Raising a lower bound one operator at a time: the out-of-plane π electrons of the cation O=C=C=[OH+] with its O1–C2 bond stretched to 1.90 Å

The cation C₂HO₂⁺ (SMILES O=C=C=[OH+], with its heavy atoms numbered from the left), with its O1–C2 bond stretched from 1.14 to 1.90 Å. Bond lengths in Å: C3–O4 1.21. We keep 4 electrons in 4 localized RHF/cc-pVDZ orbitals, and freeze the other 24. Filled in the mean field: 1 = π(C3–O4), 2 = p(O1). Empty: 3 = π*(C3–O4), 4 = p(C2).

Let a_p and b_p remove an up and a down electron from orbital p, and E_pq = a_p†a_q + b_p†b_q. Then H = Σ h_pq E_pq + ½ Σ (pq|rs) (E_pq E_rs − δ_qr E_ps) is defined by these rounded integrals, with h_pq = h_qp and (pq|rs) = (qp|rs) = (rs|pq). Any others are set to zero. That can drop small repulsion integrals. With that and the rounding, this H is only a model of the active space. Energies are in millihartree.
h11 = −1878, h22 = −1691, h33 = −1353, h44 = −1216, h12 = 4, h13 = 84, h14 = 16, h24 = 75, h34 = −140
(11|11) = 648, (11|22) = 136, (11|33) = 506, (11|44) = 231, (22|22) = 728, (22|33) = 165, (22|44) = 309, (33|33) = 583, (33|44) = 303, (44|44) = 599
(13|13) = 131, (14|14) = 7, (23|23) = 4, (24|24) = 46, (34|34) = 5
(11|12) = −8, (11|13) = −118, (11|14) = −39, (11|23) = 23, (11|24) = 21, (11|34) = 2, (22|12) = −6, (22|13) = 17, (22|14) = 13, (22|23) = −36, (22|24) = −116, (22|34) = 2, (33|12) = 4, (33|13) = 39, (33|14) = −22, (33|23) = 26, (33|24) = 30, (33|34) = −12, (44|12) = 9, (44|13) = 45, (44|14) = 33, (44|23) = −2, (44|24) = 62, (44|34) = −18
(12|13) = 9, (12|24) = 4, (13|14) = 12, (13|23) = 2, (13|24) = 5, (13|34) = −12, (14|23) = −2, (14|24) = 4, (23|24) = 9, (24|34) = −4

E₀ is the lowest energy of this finite-basis H for 4 electrons with total spin 0. ⟨H⟩ is linear in the moments γ_pq = ⟨E_pq⟩ and Γ(pq|rs) = ⟨E_pq E_rs⟩ − δ_qr γ_ps, the spin-free one- and two-electron reduced density matrices (RDMs). As H is real, we can take the state to be real, with γ_pq = γ_qp and Γ(pq|rs) = Γ(rs|pq) = Γ(qp|sr). Minimizing ⟨H⟩ over all values of the moments that meet a chosen set of necessary conditions is a semidefinite program, and gives a lower bound (the variational 2-RDM method, or bootstrap).

Our operators are the excitations E_pq, the triplet excitations M_pq = √6 b_p†a_q, the singlet pairs S_pq = b_q a_p + b_p a_q, the triplet pairs T_pq = √6 a_q a_p, the hole pairs S† and T†, and c_p = √2 a_p and c†. The square roots only clear fractions. Averaging a state over all directions of its spin leaves γ and Γ unchanged, so we always do so, for trial states too. Then γ and Γ determine the averages of our operators' products. Normal ordering gives
⟨E_pq†E_rs⟩ = δ_pr γ_qs + Γ(qp|rs)
⟨M_pq†M_rs⟩ = 3δ_pr γ_qs − Γ(qp|rs) − 2Γ(qs|rp)
⟨S_pq†S_rs⟩ = Γ(pr|qs) + Γ(ps|qr)
For holes, add 2δ_pq w_rs + 2δ_rs w_pq − δ_ps w_rq − δ_rq w_ps to each Γ(pq|rs), where w = δ − γ.

The N-representability conditions that we impose are:
- Sum rules, two for the number of electrons and one for the total spin: Σ γ_pp = 4, Σ_r Γ(pq|rr) = 3γ_pq and Σ_r Γ(pr|rq) = 0.
- Box bounds: 0 ≤ γ_pp ≤ 2, 0 ≤ Γ(pp|qq) ≤ 4, and any other γ is within ±1 and Γ within ±2.
- ⟨A†A⟩ ≥ 0 for each single operator A above.
- The square O†O has ⟨O†O⟩ ≥ 0 for every real combination O of the operators in a chosen basis, so that their moment matrix ⟨A†B⟩ is positive semidefinite. It has a block for each type of operator, and the constant 1 counts as type E. Complete blocks give the P (S, T), Q (S†, T†) and G (E, M) conditions.

This H is small enough to diagonalize, so we do that first. To make a trial state, we take the main kets of the exact lowest state, and optimize and round their amplitudes. This trial state, which we don't normalize, gives an upper bound. In its kets, pq creates the singlet pair a_p†b_q† + a_q†b_p†, and pp creates a_p†b_p†.
ψ = 200|11 22⟩ − 27|22 33⟩ − 10|11 44⟩ + 8|13 22⟩ + 6|11 24⟩ − 6|22 34⟩ − 3|11 34⟩ + 3|14 22⟩ + 2|11 23⟩ − 2|22 44⟩ − |13 24⟩
Its energy is U ≈ −5239.493, and its correlation energy, counted from its first ket, is 21. The orbitals hold 1.96, 1.99, 0.04 and 0.01 electrons. By the gap we mean U minus the lower bound, and by a gain or loss a rise or fall of the lower bound. We also solve with complete blocks beforehand, and use that bound and E₀ to judge our progress and decide when to stop.

We start with the operators that act on a single orbital:
Complete blocks: c, c†
Block E: 1, E11, E22, E33, E44
Block M: M11, M22, M33, M44
Block S: S11, S22, S33, S44
Block S†: S11†, S22†, S33†, S44†
The bound is then −8490.

At each step we look for single operators or small groups that would rule out the current minimizer, and shortlist them, mainly by cheap estimates that use ψ. We try each candidate by solving again, and keep the one that raises the bound most per operator. Those that we show or work through are picked afterwards: the winner, and a sample that favours large gains and violations. Choices are made before rounding, and ties or very near ties are broken arbitrarily. Gains, losses and computed bounds follow from the rounded gaps, so a very small gain or loss shows as zero. Moments, matrix entries, weights and other diagnostics are each rounded from unrounded values, so they can disagree in the last digits, or show as zero when small. Numbers are computed in floating point unless they are called proved. Proved bounds are rounded outwards, and the windows between them come from the printed numbers, as do percentages. By the minimizer we mean the optimal moments, taken near their analytic centre if they aren't unique.

The dual solution is a certificate: it writes ⟨H⟩ as the bound plus nonnegative terms, such as weighted squares. A term's slack is its value in ψ, so the slacks add up to the gap and show where the bound, or ψ, falls short. In a tight certificate, an operator's square can therefore have a large weight only if the operator nearly annihilates ψ. A certificate's split into squares isn't unique, so squares that we quote in different places can come from different splits. In tables, O combines the new operators, and perhaps some already in the basis, so that its square has a negative average at the minimizer.

Step 1. The gap is 3251. We try 41 candidates, and show 8.
Terms with most slack, taking at most one from each block: 274(2 − Γ(22|24)) has 532; 270(2 − Γ(11|13)) has 519.
The off-diagonal moments that lower the minimizer's energy most, relative to ψ, are Γ(11|13) = 2 (0.08 in ψ; coefficient −236 in ⟨H⟩, counting every term with this moment), Γ(22|24) = 2 (0.06 in ψ; coefficient −232 in ⟨H⟩), Γ(24|44) = −2 (0.00 in ψ; coefficient 124 in ⟨H⟩) and Γ(13|44) = −2 (0.00 in ψ; coefficient 90 in ⟨H⟩).
add | O | ⟨O†O⟩ | in ψ | gain
E13 | E13 + 0.9 E44 | −3.2 | 0.05 | 782
E24 | E24 + E44 | −3.4 | 0.02 | 674
E32 | E32 + 0.9 E11 − 0.9 E22 | −5.2 | 2.1 | 314
M14 | M11 + M14 | −11 | <0.1 | 360
M21 | M11 + M21 | −11 | <0.1 | 103
M23 | M23 + 0.9 M22 | −11 | <0.1 | 316
M24 | M22 + M24 | −15 | <0.1 | 828
S24 | S24 + S44 | −7.7 | <0.01 | 531
We keep M24, which moves an electron from p(C2) to p(O1) and flips its spin. Since M24 puts an electron into the nearly full p(O1), it nearly annihilates ψ, and its square averages to only 0.016 there. The new certificate has M24 in the square of M24 − 0.99 M44 − 0.76 M11 − 0.76 M33, with weight 60.

Step 2. The gap is 2423. We try 42 candidates, and show 9.
Slack in each block or other part of the certificate, leaving out any that rounds to zero: box bounds 2279, single operators 2, E 1, S 1, S† 5, c 76, c† 59.
Terms with most slack: 270(2 − Γ(11|13)) has 519; 114(2 + Γ(14|44)) has 227; 75(2 − Γ(22|23)) has 149.
Off the diagonal, the energy is lowered most by Γ(11|13) = 2 (0.08 in ψ; coefficient −236 in ⟨H⟩), Γ(13|44) = −2 (0.00 in ψ; coefficient 90 in ⟨H⟩), Γ(13|33) = −2 (−0.01 in ψ; coefficient 78 in ⟨H⟩) and Γ(11|14) = 2 (0.03 in ψ; coefficient −78 in ⟨H⟩).
The minimizer has Γ(11|13) = 2 (0.08 in ψ; coefficient −236 in ⟨H⟩), γ13 = −0.68 (0.07 in ψ; coefficient 168 in ⟨H⟩), γ11 = 1.71, γ33 = 0.37, Γ(11|11) = 1.50, Γ(11|33) = 0.34 and Γ(13|31) = −0.26. For O = M11 + M13,
⟨O†O⟩ = [3γ11 − 3Γ(11|11)] + [3γ33 − 2Γ(11|33) − Γ(13|31)] + 2[3γ13 − 3Γ(11|13)] = 0.63 + 0.69 − 16.08 = −14.76, against 0.1 in ψ.
Adding M13 would constrain Γ(11|13), Γ(13|44), Γ(13|33) and Γ(13|42), whose box-bound terms have slack 519 + 112 + 88 + 20 = 739. It gains 640.
Other candidates:
add | O | ⟨O†O⟩ | in ψ | gain
E13 | E13 + E44 | −3.7 | 0.06 | 764
M12 | M12 + 0.7 M11 − 0.7 M24 | −16 | 0.2 | 127
M12, M34 | M24 − 0.9 M12 + 0.9 M34 | −27 | 0.2 | 390
M14 | M14 − 0.7 M22 − 0.7 M24 | −17 | <0.1 | 434
M41 | M41 − 0.9 M22 − 0.9 M24 | −17 | 5.9 | 270
S13 | S13 + S33 | −7.8 | 0.04 | 519
S13† | S11† − S13† | −11 | <0.1 | 733
S34† | S34† + 0.8 S11† + 0.8 S22† | −11 | 1.7 | 183
We keep E13, which moves an electron from π*(C3–O4) to π(C3–O4). Since E13 takes an electron from the nearly empty π*(C3–O4), it nearly annihilates ψ, and its square averages to only 0.044 there. The new certificate has E13 in the square of E13 − 0.64 E11 + 0.13 E44 + 1.15 + …, with weight 210, and its cross terms with E13 supply 56 of the coefficient 90 of Γ(13|44) in ⟨H⟩.

Step 3. The gap is 1659. We try 40 candidates, and show 12.
Slack by part: box bounds 1560, E 17, M 1, S 9, S† 51, c 21.
(a) The minimizer has Γ(14|44) = −2 (0.00 in ψ; coefficient 66 in ⟨H⟩), γ44 = 0.32, Γ(14|41) = −0.27 and Γ(44|44) = 0.17. For O = E14 + 0.9 E44,
⟨O†O⟩ = [γ44 + Γ(14|41)] + 0.81[γ44 + Γ(44|44)] + 1.8Γ(14|44) = 0.05 + 0.40 − 3.60 = −3.15, against 0.01 in ψ.
Adding E14 would constrain Γ(14|44), Γ(14|22), Γ(11|14), Γ(13|41) and Γ(14|33), whose box-bound terms have slack 215 + 127 + 72 + 60 + 17 = 491. It gains 449.
(b) The minimizer has Γ(24|43) = 2 (0.00 in ψ; coefficient −8 in ⟨H⟩), Γ(12|24) = −2 (−0.03 in ψ; coefficient 8 in ⟨H⟩), γ11 = 1.36, γ14 = 0, Γ(12|21) = −1.06, Γ(12|34) = 0, Γ(24|42) = 0.18 and Γ(34|43) = −0.08. For O = E24 + 0.7 E21 − 0.7 E34,
⟨O†O⟩ = [γ44 + Γ(24|42)] + 0.49[γ11 + Γ(12|21)] + 0.49[γ44 + Γ(34|43)] + 1.4[γ14 + Γ(12|24)] − 1.4Γ(24|43) − 0.98Γ(12|34) = 0.50 + 0.15 + 0.12 − 2.80 − 2.80 + 0.00 = −4.83, against 0.02 in ψ.
Adding E21, E24 and E34 would constrain Γ(34|44), Γ(13|43), Γ(33|34), Γ(12|44) and 8 more, whose box-bound terms have slack 68 + 48 + 44 + 42 + 200 = 402. They gain 526, and separately they gain 140, 53 and 234.
(c) The minimizer has Γ(13|43) = 2 (0.00 in ψ; coefficient −24 in ⟨H⟩), Γ(11|14) = 2 (0.03 in ψ; coefficient −78 in ⟨H⟩), Γ(11|11) = 1.36, Γ(11|44) = 0.48, Γ(13|13) = −0.91 and Γ(33|33) = 0.61. For O = S14 − 0.8 S33 − 0.7 S11,
⟨O†O⟩ = [Γ(11|44) + Γ(14|41)] + 1.28Γ(33|33) + 0.98Γ(11|11) − 3.2Γ(13|43) − 2.8Γ(11|14) + 2.24Γ(13|13) = 0.21 + 0.78 + 1.33 − 6.40 − 5.60 − 2.04 = −11.72, against 1.3 in ψ.
Adding S14 would constrain Γ(14|44), Γ(11|14), Γ(13|43) and Γ(12|42), whose box-bound terms have slack 215 + 72 + 48 + 16 = 351. It gains 330.
Gains from other candidates: E41 → 415; E43 → 253; M13 → 57; M14 → 411; M23 → 327; M34 → 217; S12 → 76; S14† → 265; S23† → 292.
We keep E14, which moves an electron from p(C2) to π(C3–O4). The new certificate has E14 in the square of E11 + 0.63 E33 − 0.51 E14 − 0.29 E44 − 1.94 + …, with weight 109, and its cross terms with E14 supply 32 of the coefficient 66 of Γ(14|44) in ⟨H⟩.

Step 4. The gap is 1210. We try 38 candidates, and show 12.
Terms with most slack: 76(2 − Γ(22|23)) has 151; 48(2 + Γ(23|33)) has 96.
(a) The minimizer has Γ(12|31) = −2 (−0.02 in ψ; coefficient 18 in ⟨H⟩), Γ(11|23) = −2 (0.04 in ψ; coefficient 46 in ⟨H⟩), γ11 = 1.09 (1.96 in ψ), γ33 = 0.92, Γ(11|11) = 1.04, Γ(22|33) = 1.00 and Γ(23|32) = 0.02. For O = M11 − M23,
⟨O†O⟩ = [3γ11 − 3Γ(11|11)] + [3γ33 − 2Γ(22|33) − Γ(23|32)] + 2[Γ(11|23) + 2Γ(12|31)] = 0.15 + 0.74 − 12.00 = −11.11, against less than 0.1 in ψ.
Adding M23 would constrain Γ(22|23), Γ(23|33), Γ(11|23), Γ(23|42) and 3 more, whose box-bound terms have slack 151 + 96 + 94 + 92 + 59 = 492. It gains 275.
(b) The minimizer has Γ(12|42) = −2 (0.00 in ψ; coefficient 8 in ⟨H⟩) and Γ(12|31) = −2 (−0.02 in ψ; coefficient 18 in ⟨H⟩). For A = E12, B = E13 and C = E24,
⟨A†A⟩ = γ22 + Γ(12|21) = 0.40
⟨A†B⟩ = γ23 + Γ(12|31) = −2, ⟨B†B⟩ = γ33 + Γ(13|31) = 0.78
⟨A†C⟩ = Γ(12|42) = −2, ⟨B†C⟩ = Γ(13|42) = −2, ⟨C†C⟩ = γ44 + Γ(24|42) = 0.76
So O = A + 0.9B + 0.9C has ⟨O†O⟩ = −8.8, against 0.10 in ψ.
Adding E12 and E24 would constrain Γ(12|44), Γ(24|33), Γ(12|31), Γ(12|33) and 5 more, whose box-bound terms have slack 42 + 36 + 27 + 22 + 92 = 219. They gain 251, and separately they gain 193 and 84.
(c) The minimizer has Γ(14|32) = 2 (0.00 in ψ; coefficient −4 in ⟨H⟩), Γ(23|44) = 2 (0.00 in ψ; coefficient −4 in ⟨H⟩), Γ(14|44) = −0.76 (0.00 in ψ; coefficient 66 in ⟨H⟩), γ44 = 0.60, Γ(14|41) = 0.09 and Γ(44|44) = 0.29. For O = E23 − 0.9 E14 − 0.8 E44,
⟨O†O⟩ = [γ33 + Γ(23|32)] + 0.81[γ44 + Γ(14|41)] + 0.64[γ44 + Γ(44|44)] − 1.8Γ(14|32) − 1.6Γ(23|44) + 1.44Γ(14|44) = 0.94 + 0.56 + 0.57 − 3.60 − 3.20 − 1.09 = −5.82, against 0.01 in ψ.
Adding E23 would constrain Γ(22|23), Γ(23|33), Γ(11|23), Γ(13|32) and 2 more, whose box-bound terms have slack 151 + 96 + 94 + 13 + 15 = 369. It gains 335.
Gains from other candidates: E21 and E24 → 265; E32 → 316; E34 → 153; E41 → 85; M32 → 275; S14 → 79; S23 → 250; S13† → 148; S23† → 291.
We keep E23, which moves an electron from π*(C3–O4) to p(O1). The new certificate has E23 in the square of E11 + 0.96 E33 + 0.3 E23 − 0.03 E14 − 2.24 + …, with weight 216, and its cross terms with E23 supply all of the coefficient −4 of Γ(14|32) in ⟨H⟩.

Step 5. The gap is 875. We try 38 candidates, and show 12.
Terms with most slack: the square of c3† + 0.85 c4† − 0.65 c1† − 0.4 c2† with weight 29 has 102; 46(2 + Γ(23|42)) has 92.
(a) The minimizer has Γ(13|43) = 2 (0.00 in ψ; coefficient −24 in ⟨H⟩), Γ(11|44) = 0.44, Γ(14|41) = 0.13 and Γ(33|33) = 0.51. For O = S14 − 0.9 S33,
⟨O†O⟩ = [Γ(11|44) + Γ(14|41)] + 1.62Γ(33|33) − 3.6Γ(13|43) = 0.57 + 0.83 − 7.20 = −5.80, against 0.08 in ψ.
Adding S14 would constrain Γ(13|43) and Γ(12|42), whose box-bound terms have slack 48 + 16 = 64. It gains 83.
(b) The minimizer has Γ(12|44) = −2 (0.00 in ψ; coefficient 18 in ⟨H⟩), Γ(14|42) = −2 (0.00 in ψ; coefficient 8 in ⟨H⟩), γ44 = 0.63, Γ(22|44) = 0.50 and Γ(24|42) = 0.09. For O = M14 − M24,
⟨O†O⟩ = [3γ44 − 2Γ(11|44) − Γ(14|41)] + [3γ44 − 2Γ(22|44) − Γ(24|42)] + 2[2Γ(12|44) + Γ(14|42)] = 0.88 + 0.80 − 12.00 = −10.32, against less than 0.1 in ψ.
Adding M14 would constrain Γ(13|34), Γ(12|44) and Γ(14|42), whose box-bound terms have slack 64 + 50 + 26 = 140. It gains 147.
(c) The minimizer has Γ(34|44) = 2 (0.00 in ψ; coefficient −36 in ⟨H⟩), γ34 = 0.74 (0.01 in ψ; coefficient −280 in ⟨H⟩), γ33 = 0.87, Γ(34|43) = −0.43 and Γ(44|44) = 0.21. For O = E43 − 0.9 E44,
⟨O†O⟩ = [γ33 + Γ(34|43)] + 0.81[γ44 + Γ(44|44)] − 1.8[γ34 + Γ(34|44)] = 0.44 + 0.68 − 4.93 = −3.81, against 0.03 in ψ.
Adding E43 would constrain Γ(13|34) and Γ(34|44), whose box-bound terms have slack 64 + 24 = 88. It gains 200.
Gains from other candidates: E12 → 178; E12 and E24 → 285; E12, E24 and E31 → 506; E21 → 132; E42 → 112; M12 → 83; M12, M14 and M31 → 285; S14† → 73; S34† → 81.
We keep E43, which moves an electron from π*(C3–O4) to p(C2). The new certificate has E43 in the square of E43 − 0.56 E44 − 0.44 E33 − 0.3 + …, with weight 52, and its cross terms with E43 supply −89 of the coefficient −280 of γ34 in ⟨H⟩.

Step 6. The gap is 675. We try 37 candidates, and show 10.
Off the diagonal, the energy is lowered most by γ34 = 0.74 (0.01 in ψ; coefficient −280 in ⟨H⟩), γ13 = −0.48 (0.07 in ψ; coefficient 168 in ⟨H⟩), Γ(11|13) = 0.40 (0.08 in ψ; coefficient −236 in ⟨H⟩) and Γ(24|33) = −1.03 (0.00 in ψ; coefficient 60 in ⟨H⟩).
add | O | ⟨O†O⟩ | in ψ | gain
E12 | E12 + 0.9 E13 + 0.6 E33 | −6.2 | 0.09 | 157
E31 | E31 − 0.9 E43 + 0.7 E33 | −4.7 | 2.1 | 204
E34 | E13 − E34 | −3.1 | 0.06 | 142
M12 | M11 + 0.9 M12 | −12 | 0.1 | 82
M14 | M14 − M24 | −10 | <0.1 | 127
M21 | M11 + M21 | −10 | <0.1 | 84
M32 | M24 − M32 | −10 | 5.7 | 76
S13† | S13† − 0.7 S11† | −1.8 | 0.02 | 146
S23† | S11† + S23† | −5.5 | 0.10 | 57
S34† | S22† + 0.9 S34† | −6.3 | 1.5 | 80
We keep E31, which moves an electron from π(C3–O4) to π*(C3–O4).

Step 7. The gap is 471. We try 37 candidates, and show 14.
(a) The minimizer has Γ(12|31) = −1.95 (−0.02 in ψ; coefficient 18 in ⟨H⟩), γ22 = 1.10, γ23 = −0.51, γ33 = 0.89, Γ(12|21) = −0.25 and Γ(13|31) = −0.83. For O = E13 + 0.9 E12,
⟨O†O⟩ = [γ33 + Γ(13|31)] + 0.81[γ22 + Γ(12|21)] + 1.8[γ23 + Γ(12|31)] = 0.06 + 0.69 − 4.43 = −3.68, against 0.08 in ψ.
Adding E12 would constrain Γ(12|13), Γ(12|44), Γ(12|33) and Γ(11|12), whose box-bound terms have slack 36 + 33 + 13 + 8 = 90. It gains 196.
(b) The minimizer has Γ(13|24) = −2 (−0.02 in ψ; coefficient 10 in ⟨H⟩) and Γ(24|42) = −0.63. For O = E13 + 0.9 E42,
⟨O†O⟩ = [γ33 + Γ(13|31)] + 0.81[γ22 + Γ(24|42)] + 1.8Γ(13|24) = 0.06 + 0.38 − 3.60 = −3.16, against 1.6 in ψ.
Adding E42 would constrain Γ(24|43), Γ(23|24), Γ(13|42), Γ(13|24) and 2 more, whose box-bound terms have slack 52 + 35 + 20 + 20 + 26 = 153. It gains 199.
Gains from other candidates: E12 and E24 → 293; E21 and E42 → 323; E24 → 143; E32 → 41; M12 → 91; M14 → 86; M31 → 1; M32 → 70; S12 → 54; S34 → 75; S23† → 78; T24 and T34 → 33.
We keep E42, which moves an electron from p(O1) to p(C2). The new certificate has E42 in the square of E33 + 0.89 E11 + 0.28 E42 + 0.15 E23 − 2.07 + …, with weight 212, and its cross terms with E42 supply all of the coefficient 18 of Γ(23|24) in ⟨H⟩.

Step 8. The gap is 271.6. We try 34 candidates.
Terms with most slack: 28(2 + Γ(14|42)) has 56; the square of E33 + 0.86 E11 + 0.7 E44 − 2.03 + … with weight 237 has 56; 18(2 + Γ(12|13)) has 36.
Off the diagonal, the energy is lowered most by γ34 = 0.47 (0.01 in ψ; coefficient −280 in ⟨H⟩), Γ(13|31) = −0.44 (0.00 in ψ; coefficient 131 in ⟨H⟩) and Γ(11|23) = −0.84 (0.04 in ψ; coefficient 46 in ⟨H⟩).
As a check, we then solve for each operator not yet in block E, with these gains: E12 → 124.1; E21 → 123.6; E24 → 83.6; E32 → 23.5; E34 → 36.6; E41 → 51.7.
And for each not yet in block M: M12 → 93.5; M13 → 0.0; M14 → 52.7; M21 → 78.4; M23 → 19.4; M31 → 5.7; M32 → 5.5; M34 → 0.1; M41 → 0.0; M42 → 0.1; M43 → 26.9.
And for each not yet in block S: S12 → 24.2; S13 → 14.8; S14 → 23.1; S23 → 42.0; S24 → 2.1; S34 → 8.2.
And for each not yet in block S†: S12† → 62.9; S13† → 32.2; S14† → 20.7; S23† → 69.7; S24† → 47.6; S34† → 3.5.
The best of these is also the best of our candidates. We keep E12, which moves an electron from p(O1) to π(C3–O4). The new certificate has E12 in the square of E12 + 0.76 E44 + 0.36 E31 − 0.72 + …, with weight 25, and its cross terms with E12 supply all of the coefficient 18 of Γ(12|13) in ⟨H⟩.

Step 9. The gap is 147.5. We try 33 candidates, and show 11.
(a) The minimizer has Γ(24|34) = 2 (0.00 in ψ; coefficient −8 in ⟨H⟩), γ33 = 0.54, γ44 = 0.37, Γ(22|44) = 0.32, Γ(24|42) = −0.30, Γ(33|44) = 0.40 and Γ(34|43) = −0.06. For O = M24 + M43,
⟨O†O⟩ = [3γ44 − 2Γ(22|44) − Γ(24|42)] + [3γ33 − 2Γ(33|44) − Γ(34|43)] − 6Γ(24|34) = 0.77 + 0.88 − 12.00 = −10.35, against 0.1 in ψ.
Adding M43 gains 26.9.
(b) The minimizer has Γ(12|42) = −2 (0.00 in ψ; coefficient 8 in ⟨H⟩), γ22 = 1.48 and Γ(12|21) = −1.15. For O = E24 + 0.9 E12,
⟨O†O⟩ = [γ44 + Γ(24|42)] + 0.81[γ22 + Γ(12|21)] + 1.8Γ(12|42) = 0.07 + 0.27 − 3.60 = −3.26, against 0.05 in ψ.
Adding E24 gains 58.7.
Gains from other candidates: E21 → 25.8; E34 → 51.2; M12 → 27.1; S12 → 1.7; S14 → 23.7; S23 → 26.7; S12† → 12.2; S14† → 24.4; S34† → 1.1.
We keep E24, which moves an electron from p(C2) to p(O1).

Step 10. The gap is 88.8. We try 32 candidates.
Terms with most slack: the square of E11 + 0.98 E33 + 0.56 E44 − 2.23 + … with weight 284 has 40.
As a check, we then solve for each operator not yet in block E, with these gains: E21 → 1.7; E32 → 24.5; E34 → 39.0; E41 → 11.7.
And for each not yet in block M: M12 → 0.0; M13 → 0.0; M14 → 2.9; M21 → 0.9; M23 → 14.7; M31 → 6.7; M32 → 0.4; M34 → 0.6; M41 → 0.5; M42 → 0.8; M43 → 9.8.
And for each not yet in block S: S12 → 0.5; S13 → 7.5; S14 → 5.8; S23 → 11.2; S24 → 11.5; S34 → 12.6.
And for each not yet in block S†: S12† → 0.1; S13† → 24.3; S14† → 4.5; S23† → 16.4; S24† → 40.5; S34† → 1.9.
The best of these is also the best of our candidates. We keep S24†, which puts a singlet pair into p(O1) and p(C2). The new certificate has S24† in the square of S22† − 0.57 S24† + 0.05 S44†, with weight 145.

Step 11. The gap is 48.3. We try 30 candidates, and show 10.
(a) The minimizer has Γ(14|23) = 2 (0.01 in ψ; coefficient −4 in ⟨H⟩). For A = S12† and B = S34†,
⟨A†A⟩ = 2 − γ11 − γ22 + Γ(11|22) + Γ(12|21) = 0.09
⟨A†B⟩ = Γ(13|24) + Γ(14|23) = 2.02, ⟨B†B⟩ = 2 − γ33 − γ44 + Γ(33|44) + Γ(34|43) = 1.72
So O = A − 0.7B has ⟨O†O⟩ = −1.9, against 1.0 in ψ.
Adding S12† and S34† gains 15.4, and separately they gain 0.5 and 6.7.
(b) The minimizer has Γ(14|23) = 2 (0.01 in ψ; coefficient −4 in ⟨H⟩), γ11 = 1.84, γ33 = 0.25, Γ(14|41) = 0.00 and Γ(23|32) = 0.09. For O = E23 − 0.7 E41,
⟨O†O⟩ = [γ33 + Γ(23|32)] + 0.49[γ11 + Γ(14|41)] − 1.4Γ(14|23) = 0.34 + 0.90 − 2.80 = −1.56, against 0.94 in ψ.
Adding E41 gains 13.3.
Gains from other candidates: E32 → 9.9; E34 → 20.7; M31 → 6.7; S12 and S34 → 18.8; S14 → 2.6; T12 and T34 → 3.0; T12† and T34† → 3.0; T13† and T14† → 3.6.
We keep E34, which moves an electron from p(C2) to π*(C3–O4).

Steps 12 to 19, showing only what we keep:
step | gap | add | O | ⟨O†O⟩ | in ψ | gain
12 | 27.58 | E41 | E23 − 0.6 E41 | −1.6 | 0.69 | 11.44
13 | 16.14 | S13† | S13† − 0.8 S11† | −0.11 | 0.022 | 6.74
14 | 9.40 | S23† | S11† + S23† | −0.90 | 0.10 | 3.29
15 | 6.11 | S34† | S22† + 0.2 S34† | −0.073 | 0.066 | 2.61
16 | 3.50 | E21 | E21 + 0.5 E44 − 0.4 E11 + 0.4 E22 | −0.032 | 0.020 | 1.05
17 | 2.447 | S34 | S33 − 0.9 S34 + 0.1 S11 | −0.036 | 0.0012 | 0.781
18 | 1.666 | S14† | S11† − 0.9 S13† − 0.6 S14† + 0.1 S33† | −0.015 | 0.0076 | 0.256
19 | 1.410 | E32 | E14 − 0.3 E24 − 0.2 E13 − 0.05 E32 | −0.0034 | 0.0038 | 0.237

With 19 operators added, the bound is −5240.666 and the gap is 1.173. We stop here to keep the program small.

Gains from completing one block: M → 0.726; S → 0.368; S† → 0.163; T → 0.314; T† → 0.314.
Completing every block, which gives all of P, Q and G, would leave a gap of 0.353. Adding the T1 and T2 conditions as well, ⟨O†O + OO†⟩ ≥ 0 for every cubic O, would leave 0.280.

Call an orbital full if it holds over 1.5 electrons in ψ, empty if under 0.5, and otherwise half-full. This is what the bound loses when a whole class of operators is taken out of the basis, leaving aside the constant and any linear operators:
block | takes electrons from | puts them into | operators | loss
E | full | full | 4 | 19.68
E | empty | full | 4 | 96.7
E | full | empty | 4 | 54.3
E | empty | empty | 4 | 55.7
M | full | full | 2 | 0.358
M | empty | full | 1 | 0.144
M | empty | empty | 2 | 0.070
S | full, full | – | 2 | 1.082
S | empty, empty | – | 3 | 1.551
S† | – | full, full | 2 | 24.65
S† | – | empty, full | 4 | 15.87
S† | – | empty, empty | 3 | 7.96

A cheaper search takes the candidate with the highest score per operator at each step, without trying the others. Let −v be the lowest eigenvalue that the candidate's block would have at the minimizer, and s the average in ψ of that eigenvector's square. To offset the factors √6, we divide the violations in blocks M, T and T† by 3 before comparing them. From the same start, each score picks up to 13 operators, and stops sooner if it finds no candidate that fits. These are its picks, and the gap after each:
By the violation v: S23† → 2952; S14† → 2633; S24† → 1697; S13† → 838; S12† → 591; S34† → 381; E43 → 368; E21 → 337; E23 → 148.3; E14 → 64.0; E32 → 36.6; S24 → 23.45; S14 → 18.81.
By the relative violation v/(v + s): M24 → 2423; M23 → 2059; M14 → 1668; M13 → 962; S24† → 766; M34 → 516; M21 → 364; S23 → 345; E14 → 296.3; M12 → 189.3; M43 → 144.6; S23† → 141.6; S13† → 138.0.
By their product v²/(v + s): S23† → 2952; S14† → 2633; S24† → 1697; S13† → 838; S12† → 591; S34 → 491; S24 → 411; E21 → 399; E34 → 380; E24 → 293.6; E13 → 167.2; S13 → 61.0; E23 → 44.4.
The search above left 9.40 after 13 operators.

The sum-of-squares certificate for the conditions that we chose, rounded to rational numbers and verified in exact arithmetic, proves E₀ ≥ −5240.666. These are some of its main squares:
weight | operator | slack
227 | E13 + 0.14 E33 + 0.14 E31 − 0.15 + … | 0.10
193 | E33 + 0.93 E11 − 0.35 E34 − 1.86 + … | 0.12
173 | S22† − 0.26 S24† − 0.14 S23† + 0.05 S44† + … | 0.13
113 | S11† − 0.64 S13† + 0.11 S33† − 0.09 S24† + … | 0.03
46 | M11 + 0.86 M33 + 0.7 M44 − 0.51 M24 | 0.03
36 | S33 − 0.53 S34 + 0.36 S44 + 0.13 S11 + … | 0.02
To see why E13 and E31 go together, note that E13|22 33⟩ = E31|11 22⟩. These kets have amplitudes −27 and 200 in ψ, so they cancel in E13 + 0.14 E31. Its square averages to 0.0085 in ψ, against 0.044 for E13 alone.
The sum E11 + E33 counts the electrons in π(C3–O4) and π*(C3–O4) together, and that number fluctuates much less than its parts: its variance is 0.0032 in ψ, against 0.075 for E33 alone.
Note that S22†|11 44⟩ = S44†|11 22⟩. These kets have amplitudes −10 and 200 in ψ, so they cancel in S22† + 0.05 S44†. Its square averages to 0.0020 in ψ, against 0.011 for S22† alone.

With the trial state, we have proved −5240.666 ≤ E₀ ≤ −5239.493, a window of 1.173, or 5.6% of ψ's correlation energy. Our earlier diagonalization gave E₀ ≈ −5239.773, so the lower bound is off by 0.893 and the upper by 0.280.